Levels of a rounded cone, bounded by its classical partition function

In the continuum in three dimensions, H = −∇² + V(r) (ħ = 1, mass ½), with V(r) = √(1 + r²). Bound the lowest level E for ℓ = 0, 1, 2, 5, 7, 9 and 10, from integrals of the Boltzmann factor e^(−tV). Errors, in brackets, are relative to the kinetic energy.

Bounds are rounded outwards (lower ones down, upper ones up). Errors come from the printed numbers, unless stated otherwise.

Dividing out r^ℓ makes each of these levels a ground state in D = 3 + 2ℓ dimensions. There the classical partition function is Z = cJ/t^(D/2), with J = ∫r^(D−1) e^(−tV) dr and c = 2^(1−D)/Γ(D/2). Golden–Thompson gives e^(−tE) ≤ Z for every t (Symanzik's bound). One can instead bound the kinetic energy by the density's entropy (log-Sobolev), and then use Gibbs' variational principle. That raises the bound to E ≥ (D ln(e/2) − ln Z)/t, which is exact for an oscillator. For comparison, Hardy's inequality gives E ≥ min[V + 0.25(D − 2)²/r²]. From above, ψ = e^(−tV/2) has the energy ⟨V⟩ + 0.25t²⟨V′²⟩, where V′ = r/√(1 + r²). Integrals are enclosed in interval arithmetic, and errors are measured from the middle of a validated node count's interval.

For ℓ = 0, D = 3, c = 1/(2√π) and 2.6640 < E < 2.6641, with a kinetic energy near 0.702.
- Hardy's inequality gives the minimum of V + 0.25/r², at r ≈ 0.91, so E ≥ 1.653 (144%).
- Symanzik, at t = 2.7: J ≈ 0.03408 and ln Z ≈ −6.134, so E ≥ 2.271 (56%).
- Log-Sobolev, at t = 2.2: J ≈ 0.085162, so tE is at least about 0.9206 + 4.9114, and E ≥ 2.650 (2.0%). Numerically, Gibbs' step causes 78% of the unrounded error.
- The trial state, at t = 2.1: ⟨V⟩ ≈ 1.9924 and ⟨V′²⟩ ≈ 0.649377, so E ≤ 2.709 (6.4%).

The log-Sobolev bound in the other sectors:
ℓ | c | t | J | ln Z | lower
1 | 1/(12√π) | 2.4 | 0.16512 | −7.0470 | 3.575 (1.7%)
2 | 1/(120√π) | 2.6 | 0.53873 | −9.3227 | 4.411 (1.5%)
5 | 1/(665280√π) | 3.1 | 133.33 | −16.4416 | 6.590 (1.0%)
7 | 1/(518918400√π) | 3.3 | 22985 | −20.7454 | 7.867 (0.81%)
9 | 1/(670442572800√π) | 3.5 | 6758500 | −25.2313 | 9.050 (0.70%)
10 | 1/(28158588057600√π) | 3.6 | 1.3480×10⁸ | −27.5527 | 9.613 (0.67%)

The other two lower bounds, the trial state's upper bound, and the true level with its uncertified kinetic energy:
ℓ | Hardy | Symanzik | trial state | E between | ⟨T⟩
1 | 2.74 (80%) | 3.00 (56%) | 3.655 (5.9%) | 3.5928 and 3.5929 | 1.06
2 | 3.68 (55%) | 3.66 (57%) | 4.501 (5.1%) | 4.4313 and 4.4314 | 1.36
5 | 6.01 (28%) | 5.42 (56%) | 6.686 (3.5%) | 6.6116 and 6.6117 | 2.13
7 | 7.34 (21%) | 6.45 (56%) | 7.960 (2.8%) | 7.8878 and 7.8879 | 2.56
9 | 8.56 (17%) | 7.41 (56%) | 9.140 (2.3%) | 9.0706 and 9.0707 | 2.97
10 | 9.14 (16%) | 7.86 (56%) | 9.703 (2.2%) | 9.6342 and 9.6343 | 3.16

Hardy beats Symanzik for ℓ = 2, 5, 7, 9 and 10, but never beats log-Sobolev here.